Elementary eigenfunctions of Li²⁺ beside an antiproton at E = −2/9

An electron in ℝ³ has H = −½Δ − 3/r_A + 1/r_B in atomic units, with A and B fixed R apart. In ξ = (r_A+r_B)/R and η = (r_B−r_A)/R, some eigenfunctions are an exponential times a polynomial. At which distances does that happen for axial angular momentum 2 and energy −2/9? Which levels are these, and what bounds follow at other R?

Bounds are rounded outwards (lower ones down, upper ones up). Slacks come from the printed bounds.

Put p = (1/3)R and ψ = (x+iy)²f(ξ)g(η), with AB along z. Then 2r_Ar_B(H + 2/9) acts on fg as X + Y, where
X = −(ξ²−1)∂² − 6ξ∂ + p²(ξ²−1) − 6pξ and Y = −(1−η²)∂² + 6η∂ + p²(1−η²) − 12pη,
the last coefficients being R times the charges' sum 2 and difference 4. A solution needs Xf = αf and Yg = −αg. With s = ξ − 1, X acts as follows on the powers of s that multiply e^(−ps):
1 → 0.
So it keeps polynomials of degree 0. In w = −η − 1, −Y has the same form, and keeps those of degree 3:
1 → −6p − 6pw,
w → −6 + (−2p − 6)w − 4pw²,
w² → −16w + (2p − 14)w² − 2pw³,
w³ → −30w² + (6p − 24)w³.

The constant forces α = 0. The leading minors of minus the 4×4 tridiagonal matrix are
6p,
12p²,
−24p³ − 216p²,
144p⁴ − 5184p².
The last vanishes, for p ≠ 0, exactly when p − 6 = 0 or p + 6 = 0. That has one positive root. The zeros of f on ξ > 1 and of g on |η| < 1 then say which level it is, by Sturm's theorem, and it is named after its united-atom limit.

p ≈ 6.000, R₀ in [17.999, 18.001], α = 0: f ≈ e^(−pξ) has no node and g ≈ (η+1.60)(η+1.20)(η−0.81)e^(pη) has one node, so this is 4fδ.

By the virial theorem the product RE falls along a level as R grows. So (−2/9)R₀/R is a lower bound at every R < R₀, and an upper bound at every R > R₀. Here it is beside enclosures from long Laguerre and Legendre series with proved tails, the slack being its distance from their nearer end:
level | R | bound | enclosure | slack/(−E)
4fδ | 17 | E ≥ −0.2354 | [−0.2188, −0.2187] | 7.6%
4fδ | 19 | E ≤ −0.2105 | [−0.2254, −0.2253] | 6.6%